One electron in F₃H₃²⁹⁺, with neighbouring nuclei 0.8 bohr apart

Nuclei of charges 9, 1, 9, 1, 9 and 1 are fixed in order round a regular hexagon of side 0.8 bohr. In atomic units and in the continuum, an electron has h = −∇²/2 − Σ Zₖ/rₖ. Bound its lowest level E.

Final and intermediate bounds are rounded outwards (lower ones down, upper ones up), with their coefficients rounded in the safe direction and distances between nuclei down. Gaps come from the printed bounds.

1. The united atom. With kinetic shares 3/10, 1/30, 3/10, 1/30, 3/10, 1/30, h is an average of atoms of charge 30, so E ≥ −30²/2 = −450.

2. A ball around each nucleus. For any vector field F, −∇² ≥ div F − F². Take F outward, of size Z(1 − x²) with x = r/a, in disjoint balls of radius a, and zero outside. In a ball that leaves the potential −W, with W ≤ Z²(1 − x²)²/2 + 2Zx/a + Σ Zₖ/(dₖ − ax), summed over the other nuclei at distances dₖ. That sum is convex, so it lies below its chord. The resulting quartic is convex for x ≥ 0.6, and below that x² − x⁴/2 ≥ 0.82x². Outside the balls the attraction is harmonic, so it peaks on a surface, where it's below W. Hence E ≥ −max W.
Nuclei 1, 3 and 5, a = 0.56: the chord runs from 2/0.8 + 18/1.385 + 1/1.6 ≤ 16.13 to 2/0.24 + 18/0.825 + 1/1.04 ≤ 31.12, so
W ≤ 56.63 + 47.14x − 81x² + 81x⁴/2 ≤ max(56.63 + 47.14²/(4·66.42), 63.27) ≤ 65.00.
Nuclei 2, 4 and 6, a = 0.24: the chord runs from 18/0.8 + 2/1.385 + 9/1.6 ≤ 29.57 to 18/0.56 + 2/1.145 + 9/1.36 ≤ 40.51, so
W ≤ 30.07 + 19.28x − x² + x⁴/2 ≤ max(30.07 + 0.6·19.28 − 0.36·0.82, 48.85) = 48.85.
So E ≥ −65.

3. A trial state. Put e^(−s) at nucleus 1, with s = 9r. Its kinetic energy is (1/2)·9², and its potential is 9·v(s), with v = 1/s − (1/s + 1)e^(−2s).
Charge 9 at the centre: v = 1.
Charge 2 at distance 0.8: s = 7.2 and v ≥ 0.13888.
Charge 18 at distance 0.8√3: s ≤ 12.471 and v ≥ 0.080186.
Charge 1 at distance 1.6: s = 14.4 and v ≥ 0.069444.
So E ≤ (1/2)·9² − 9·(9 + 2·0.13888 + 18·0.080186 + 0.069444) ≤ −56.61.

Result: −65 ≤ E ≤ −56.61. Relative to the trial state's total binding, 56.61, the gaps are 695% (united atom) and 14.8% (balls). The nuclei repel by 54/0.8 + 246/(0.8√3) + 27/1.6 ≥ 261.91, so the total is at least 196.91, above the −81/2 of separated nuclei.

Second case. Nuclei of charges 9, 1, 9, 1, 9 and 1 are fixed in order round a regular hexagon of side 1.2 bohr.

1. The united atom. As in the last case.

2. A ball around each nucleus.
Nuclei 1, 3 and 5, a = 0.84: the chord runs from 2/1.2 + 18/2.078 + 1/2.4 ≤ 10.75 to 2/0.36 + 18/1.238 + 1/1.56 ≤ 20.74, so
W ≤ 51.25 + 31.42x − 81x² + 81x⁴/2 ≤ max(51.25 + 31.42²/(4·66.42), 42.17) ≤ 54.97.
Nuclei 2, 4 and 6, a = 0.36: the chord runs from 18/1.2 + 2/2.078 + 9/2.4 ≤ 19.72 to 18/0.84 + 2/1.718 + 9/2.04 ≤ 27.01, so
W ≤ 20.22 + 12.85x − x² + x⁴/2 ≤ max(20.22 + 0.6·12.85 − 0.36·0.82, 32.57) = 32.57.
So E ≥ −54.97.

3. A trial state. Put e^(−s) at nucleus 1, with s = 9r. Its kinetic energy is (1/2)·9², and its potential is 9·v(s), with v = 1/s − (1/s + 1)e^(−2s).
Charge 9 at the centre: v = 1.
Charge 2 at distance 1.2: s = 10.8 and v ≥ 0.092592.
Charge 18 at distance 1.2√3: s ≤ 18.707 and v ≥ 0.053455.
Charge 1 at distance 2.4: s = 21.6 and v ≥ 0.046296.
So E ≤ (1/2)·9² − 9·(9 + 2·0.092592 + 18·0.053455 + 0.046296) ≤ −51.24.

Result: −54.97 ≤ E ≤ −51.24. Relative to the trial state's total binding, 51.24, the gaps are 778% (united atom) and 7.3% (balls). The nuclei repel by 54/1.2 + 246/(1.2√3) + 27/2.4 ≥ 174.60, so the total is at least 119.63, above the −81/2 of separated nuclei.

Third case. Nuclei of charges 9, 1, 9, 1, 9 and 1 are fixed in order round a regular hexagon of side 1.65 bohr.

1. The united atom. As in the last case.

2. A ball around each nucleus.
Nuclei 1, 3 and 5, a = 1.155: the chord runs from 2/1.65 + 18/2.857 + 1/3.3 ≤ 7.816 to 2/0.495 + 18/1.702 + 1/2.145 ≤ 15.09, so
W ≤ 48.316 + 22.86x − 81x² + 81x⁴/2 ≤ max(48.316 + 22.86²/(4·66.42), 30.676) ≤ 50.29.
Nuclei 2, 4 and 6, a = 0.495: the chord runs from 18/1.65 + 2/2.857 + 9/3.3 ≤ 14.34 to 18/1.155 + 2/2.362 + 9/2.805 ≤ 19.64, so
W ≤ 14.84 + 9.341x − x² + x⁴/2 ≤ max(14.84 + 0.6·9.341 − 0.36·0.82, 23.681) ≤ 23.69.
So E ≥ −50.29.

3. A trial state. Put e^(−s) at nucleus 1, with s = 9r. Its kinetic energy is (1/2)·9², and its potential is 9·v(s), with v = 1/s − (1/s + 1)e^(−2s).
Charge 9 at the centre: v = 1.
Charge 2 at distance 1.65: s = 14.85 and v ≥ 0.067340.
Charge 18 at distance 1.65√3: s ≤ 25.721 and v ≥ 0.038878.
Charge 1 at distance 3.3: s = 29.7 and v ≥ 0.033670.
So E ≤ (1/2)·9² − 9·(9 + 2·0.067340 + 18·0.038878 + 0.033670) ≤ −48.31.

Result: −50.29 ≤ E ≤ −48.31. Relative to the trial state's total binding, 48.31, the gaps are 831% (united atom) and 4.1% (balls). The nuclei repel by 54/1.65 + 246/(1.65√3) + 27/3.3 ≥ 126.98, so the total is at least 76.69, above the −81/2 of separated nuclei.